A moment bootstrap for the extended Hubbard model on the pyrochlore lattice at n = 1

Spin-½ electrons move on an infinite three-dimensional lattice with sites A, B, C and D in each cell. Each cell's bonds, with the far end's cell offset in brackets, are A–B, A–C, A–D, B–C, B–D, C–D, B–A(1,0,0), C–A(0,1,0), D–A(0,0,1), B–D(1,0,−1), B–C(1,−1,0), C–D(0,1,−1). Each site has six bonds.

  H = Σ_bonds [−t T_ij + V q_i q_j] + Σ_sites (U/2) q_i²,

with T_ij = Σ_σ (c†_iσ c_jσ + h.c.) and q_i = n_i − 1. Here t = 1, V = 1 and U = 12. There is n = 1 electron per site, and e is the ground-state energy per site. Which families of operators raise the lower bound on e most?

Bounds on e are rounded outwards (lower ones down, upper ones up). Gaps and percentages come from the rounded bounds.

For any operators O_a, the matrix ⟨O_a† O_b⟩ is positive semidefinite. The expectation values (moments) of a ground state averaged over the symmetries of H obey this. So the least energy of all symmetric moments that do, and that have the given density, is a lower bound, which a sum of squares certifies. Sites are named by position, so B100 is site B of cell (1,0,0). The equation of motion
  [c↑(A111), H] = −[c↑(B011) + c↑(C101) + c↑(D110) + c↑(B111) + c↑(C111) + c↑(D111)] + 12(n↓(A111) − ½) c↑(A111) + [q(B011) + q(C101) + q(D110) + q(B111) + q(C111) + q(D111)] c↑(A111)
suggests which O to try.

Positive density matrices on single bonds, kept throughout, give e ≥ −4.6847. At that optimum the amplitudes g = ⟨c†_i↑ c_j↑⟩ around a site have Σg² = 6 × 0.4851² ≈ 1.412, above Pauli's limit ⟨n↑⟩(1 − ⟨n↑⟩) = 0.500 × 0.500 ≈ 0.250. Operators are taken from windows: those of radius 0 to 2, counted in bonds, around the site A000 hold 1, 7 and 25 sites. Taking as O every c_i and c†_i in the largest window gives −1.9143. That optimum has Σg² = 6 × 0.167² ≈ 0.167. The site is empty, spin up, spin down or doubly occupied with probabilities 0.0143, 0.4857, 0.4857 and 0.0143, for which Cauchy–Schwarz allows 0.4857(√0.0143 + √0.0143)² ≈ 0.028, so no state has these moments. Adding b_iσ = (2n_i,−σ − 1)c_iσ gives −1.0332. With windows of radius 0, 1 and 2 this bound is −4.6847, −1.0797 and −1.0332.

Upper bounds come from trial states. Uncorrelated sites, filled at random so as to minimize just the on-site terms, have energy 0. A Hartree–Fock state (local spins up to 0.47, hardly any net spin) gives e ≤ −0.3560. Separate rods holding 17/24 of the bonds, in matrix-product states of bond dimension 50, give e ≤ −0.3220. A gap is the distance from a lower bound to −0.3560, relative to the energy 0.3560 gained over the uncorrelated sites.

Each round now tries every remaining family and keeps the best. One-site operators fill the window of radius 2, and the others that of radius 1, which has 12 bonds. Here a pair i, j is a bond; a triple i, j, k is any three connected sites; l is two bonds from i; S is the spin. Adjoints and all spin components are included. The 4-site ρ is the density matrix of the sites A000 B000 C000 D000. A ground state also has ⟨[H, O]⟩ = 0, which is tried for number-conserving O of low degree whose equation needs no new moments. Each entry is the rise of the rounded lower bound, in percent of the distance 0.6772 from −1.0332 to the upper bound, and 0 stands for anything under 0.05.
family | new moments at first | round 1 | round 2 | round 3 | round 4 | round 5 | round 6
{n_i, n_i², S_i, c†_i c_j} | 122 | 33.7 | kept | kept | kept | kept | kept
{c_i c_i, c_i c_j} | 42 | 0 | 6.2 | 0 | 0 | 0 | 0
q_i c_j | 76 | 33.6 | 7.7 | 0 | 0.7 | 1.5 | kept
S_i c_j | 87 | 29.1 | 26.3 | 3.5 | kept | kept | kept
c†_i c_j c_j | 77 | 1.3 | 5.2 | 0 | 0.1 | 0.2 | 0.2
S_i S_j | 17 | 0 | 0.1 | 2.6 | 0.2 | 0.2 | 0.1
{c†_i b_j, b†_i b_j} | 132 | 5.9 | 27.8 | kept | kept | kept | kept
S_i b_j | 87 | 32.5 | 14.1 | 2.6 | 2.3 | kept | kept
q_i b_j | 76 | 29.6 | 3.5 | 0 | 0.1 | 0.4 | 0.4
c_i c_j c_k | 112 | 0 | 0 | 0 | 0 | 0 | 0
c_i c_l | 16 | 0 | 0 | 0 | 0 | 0 | 0
S_i c_l | 93 | 0 | 1.0 | 0.5 | 0.3 | 0.4 | 0.5
4-site ρ | 69 | 23.3 | 11.6 | 0.5 | 0.4 | 0.3 | 0.3
⟨[H, O]⟩ = 0 | 0 | no equations | no equations | 0.1 | 0.2 | 0.1 | 0
Once {n_i, n_i², S_i, c†_i c_j} is in, the gain from {c†_i b_j, b†_i b_j} grows from 5.9% to 27.8%. Once {n_i, n_i², S_i, c†_i c_j} is in, the gain from {c_i c_i, c_i c_j} grows from 0% to 6.2%. Most of what q_i b_j offered in round 1 is also supplied by {n_i, n_i², S_i, c†_i c_j}. Most of what q_i c_j offered in round 1 is also supplied by {n_i, n_i², S_i, c†_i c_j}.

In the ladder each row adds to those above it. The last columns are some uncertified means at one optimum. Sums and limits use their unrounded values.
added | moments | largest matrix | seconds for this solve alone | lower bound | gap | q_i² | T_ij | q_i q_j | S_i·S_j | Σg² | its Cauchy–Schwarz limit
bonds only | 10 | 4 | <0.1 | −4.6847 | 1216% | 0.379 | 1.940 | −0.379 | −0.466 | 1.412 | 0.235
c_i | 23 | 25 | <0.1 | −1.9143 | 438% | 0.029 | 0.667 | −0.029 | −0.729 | 0.167 | 0.028
b_i | 52 | 50 | <0.1 | −1.0332 | 190% | 0.173 | 0.544 | −0.147 | −0.311 | 0.111 | 0.143
{n_i, n_i², S_i, c†_i c_j} | 174 | 75 | 0.1 | −0.8051 | 126% | 0.096 | 0.444 | −0.017 | −0.112 | 0.074 | 0.087
{c†_i b_j, b†_i b_j} | 476 | 147 | 1 | −0.6171 | 73% | 0.108 | 0.400 | −0.022 | −0.204 | 0.060 | 0.096
S_i c_j | 546 | 147 | 1 | −0.5931 | 67% | 0.110 | 0.394 | −0.024 | −0.165 | 0.058 | 0.098
S_i b_j | 653 | 147 | 2 | −0.5778 | 62% | 0.110 | 0.388 | −0.025 | −0.165 | 0.056 | 0.098
q_i c_j | 752 | 147 | 2 | −0.5674 | 59% | 0.107 | 0.380 | −0.022 | −0.165 | 0.054 | 0.095
S_i c_l | 848 | 147 | 3 | −0.5641 | 58% | 0.107 | 0.380 | −0.022 | −0.163 | 0.054 | 0.095
all the others at once | 1298 | 188 | 7 | −0.5571 | 56% | 0.107 | 0.380 | −0.021 | −0.162 | 0.054 | 0.096
A spin with six neighbours has Σ_j S_i·S_j ≥ −2. In the row 'b_i', a site holds a spin with probability 0.827, which allows −1.654, yet the sum is −1.867. The later rows respect this to 0.01.

From the bound −0.5641 after round 6, leaving out c_i costs 0.0371; b_i costs 0.0327; S_i c_j costs 0.0274; S_i b_j costs 0.0220; q_i c_j costs 0.0113; S_i c_l costs 0.0033; {n_i, n_i², S_i, c†_i c_j} costs 0.0022; {c†_i b_j, b†_i b_j} costs 0.0019.

The gap 0.2011 of the best bound splits among the terms of H by the difference of their uncertified means:
term | coefficient per site | mean in the bound | in the best trial state | part of the gap
q_i² | 6 | 0.10745 | 0.06241 | −0.270
T_ij | −3 | 0.38005 | 0.23345 | 0.440
q_i q_j | 3 | −0.02054 | −0.01005 | 0.031

Result: −0.5571 ≤ e ≤ −0.3560, a gap of 56%.